Stretching zero-point energy of 2,3-dihydrothiophene

Consider the 6 bonds to hydrogen of 2,3-dihydrothiophene (SMILES C1=CSCC1), in one puckered conformation, leaving out all other motion: 1 is C–H (1.099 Å, a = 1.94 Å⁻¹); 2 is C–H (1.101 Å, a = 1.98 Å⁻¹); 3 is C–H (1.103 Å, a = 1.96 Å⁻¹); 4 is C–H (1.108 Å, a = 1.99 Å⁻¹); 5 is C–H (1.093 Å, a = 1.92 Å⁻¹); 6 is C–H (1.092 Å, a = 1.91 Å⁻¹). With Δrᵢ a bond's extension and aᵢ its Morse parameter, let xᵢ = aᵢΔrᵢ ∈ ℝ, pᵢ = −i∂/∂xᵢ and yᵢ = 1 − exp(−xᵢ). Wilson's kinetic matrix and B3LYP/def2-SVP force constants, rounded and without couplings under 0.4%, give symmetric matrices g and f. In cm⁻¹, H = p·gp + y·fy, with

p·gp = 68.2p₁² + 71.1p₂² + 69.7p₃² + 71.8p₄² + 66.8p₅² + 66.1p₆² − 3.4p₁p₂ − 3.1p₃p₄,
y·fy = 35900y₁² + 33500y₂² + 34000y₃² + 31700y₄² + 38400y₅² + 39200y₆² + 460y₁y₂ + 680y₃y₄.

Bound its lowest eigenvalue E. All claims are about this model, not about experiment.

Bounds, including any figure marked "at least", are rounded outwards (lower ones down, upper ones up); within lower bounds, ε and d·η/2 are rounded up, and the bonds' energies down. The percentages below come from the printed numbers.

Uncoupled, each bond would be a Morse oscillator with energy √(gᵢᵢfᵢᵢ) − gᵢᵢ/4, in all 1547.6800 + 1525.5493 + 1521.9905 + 1490.7117 + 1584.8992 + 1593.1706 = 9264.0013. Since |2gᵢⱼpᵢpⱼ| ≤ ε(gᵢᵢpᵢ² + gⱼⱼpⱼ²) for ε = |gᵢⱼ|/√(gᵢᵢgⱼⱼ), and likewise for f, paying for the cross terms leaves the shares (0.975, 0.975, 0.978, 0.978, 1, 1) of the gᵢᵢ and (0.993, 0.993, 0.989, 0.989, 1, 1) of the fᵢᵢ. So E ≥ 1523 + 1501.23 + 1496.94 + 1466.19 + 1584.89 + 1593.17 = 9165.42, and with one quantum in bond 4 the next level is at least 11992.47.

Completing a square with any vector field F(x) gives p·gp ≥ div F − F·g⁻¹F. Take F = N(y − η) for a matrix N with diagonal d, so that div F = Σdᵢ(1 − yᵢ), and put η = f⁻¹d/2. What remains is a quadratic form, and

E ≥ tr N − d·η/2 whenever f − Nᵀg⁻¹N ⪰ 0.

For N = diag(1550.7, 1529.3, 1530.4, 1499.6, 1601.5, 1609.6) that matrix has the pivots 620, 1.99, 381, 2.99, 4.76, 4.66, and E ≥ 9321.1 − 101.80. The choice N = √(gf) makes the matrix vanish. Its trace is half the sum of the harmonic frequencies 3012.2, 3072.7, 3083.1, 3142.6, 3203.2, 3219.4, which before their rounding is at least 9366.6551. It has d = (1564.54, 1543.14, 1539.22, 1508.46, 1601.60, 1609.70) and η = (0.0216, 0.0229, 0.0224, 0.0236, 0.0209, 0.0205), whose unrounded values give d·η/2 ≤ 102.8156.

From above, take the product of exp(−bᵢ(1 − mᵢ)xᵢ + bᵢyᵢ), with b = (22.94, 21.71, 22.09, 21.01, 23.98, 24.35) and means ⟨y⟩ = m = (0.0216, 0.0229, 0.0224, 0.0236, 0.0209, 0.0205). Its energy is 4580.987 (kinetic) + 4580.740 (variances) + 102.867 (m·fm). Ritz's method multiplies it by polynomials in y. Each distance below is to the best opposite bound, 9263.845443 or 9263.845445, relative to the anharmonic correction 102.8156.

method | bound | distance | time
N diagonal | ≥ 9219.30 | 43% | 40 ms
N on bonds that meet (10 entries) | ≥ 9263.8395 | 0.0058% | 20 ms
N full (36 entries) | ≥ 9263.8395 | 0.0058% | 7 ms
degree 0 (1 function) | ≤ 9264.60 | 0.73% | 30 ms
degree 2 (28 functions) | ≤ 9263.858 | 0.012% | 30 ms
degree 4 (210 functions) | ≤ 9263.845456 | 1.3×10⁻⁵% | 50 ms
degree 6 (924 functions) | ≤ 9263.845445 | 1.9×10⁻⁶% | 70 ms

Temple's inequality, with the variance 0.0009773 at degree 6 and the next level's bound 11992.47, gives E ≥ 9263.845443. That beats the full N. So 9263.845443 ≤ E ≤ 9263.845445 for 2,3-dihydrothiophene, and the uncoupled value is too high by at least 0.15.

Forcing some entries of N to zero, and maximizing its trace again, shows what the 5 kinds of pair with the largest |NᵢⱼNⱼᵢ| are worth; the loss is the fall in the lower bound. Couplings are relative to the geometric mean of the diagonal, and the correlation of the y's is the Ritz state's.

pairs | bonds | in g | in f | correlation | loss
(1,2) | C–H, C–H | −0.024 | 0.007 | −0.015 | 27
(3,4) | C–H, C–H | −0.022 | 0.010 | −0.016 | 17
(1,3) | C–H, C–H | 0 | 0 | −1×10⁻¹¹ | <0.3
(1,4) | C–H, C–H | 0 | 0 | 0.000 | <0.3
(1,5) | C–H, C–H | 0 | 0 | 0.000 | <0.3

For other masses, recalculate the full N, and the Ritz value at degree 6 with b and m adapted to the new g. A deuteron on bond 1 makes g₁₁ = 36.75 and 8855.3816 ≤ E ≤ 8855.3882. A deuteron on bond 2 makes g₂₂ = 38.34 and 8861.8067 ≤ E ≤ 8861.8132. A deuteron on bond 3 makes g₃₃ = 37.6 and 8862.8919 ≤ E ≤ 8862.8982. A deuteron on bond 4 makes g₄₄ = 38.71 and 8870.9796 ≤ E ≤ 8870.9860. A deuteron on bond 5 makes g₅₅ = 35.99 and 8845.5346 ≤ E ≤ 8845.5406. A deuteron on bond 6 makes g₆₆ = 35.61 and 8843.2536 ≤ E ≤ 8843.2596. In this model deuterium therefore prefers bond 6 (C–H), by at least 2.2 cm⁻¹.

Gaps and ratios use the printed bounds unless stated. Intermediate decimals and uncertified values are each rounded from full precision. The final lower bound is from Temple's inequality.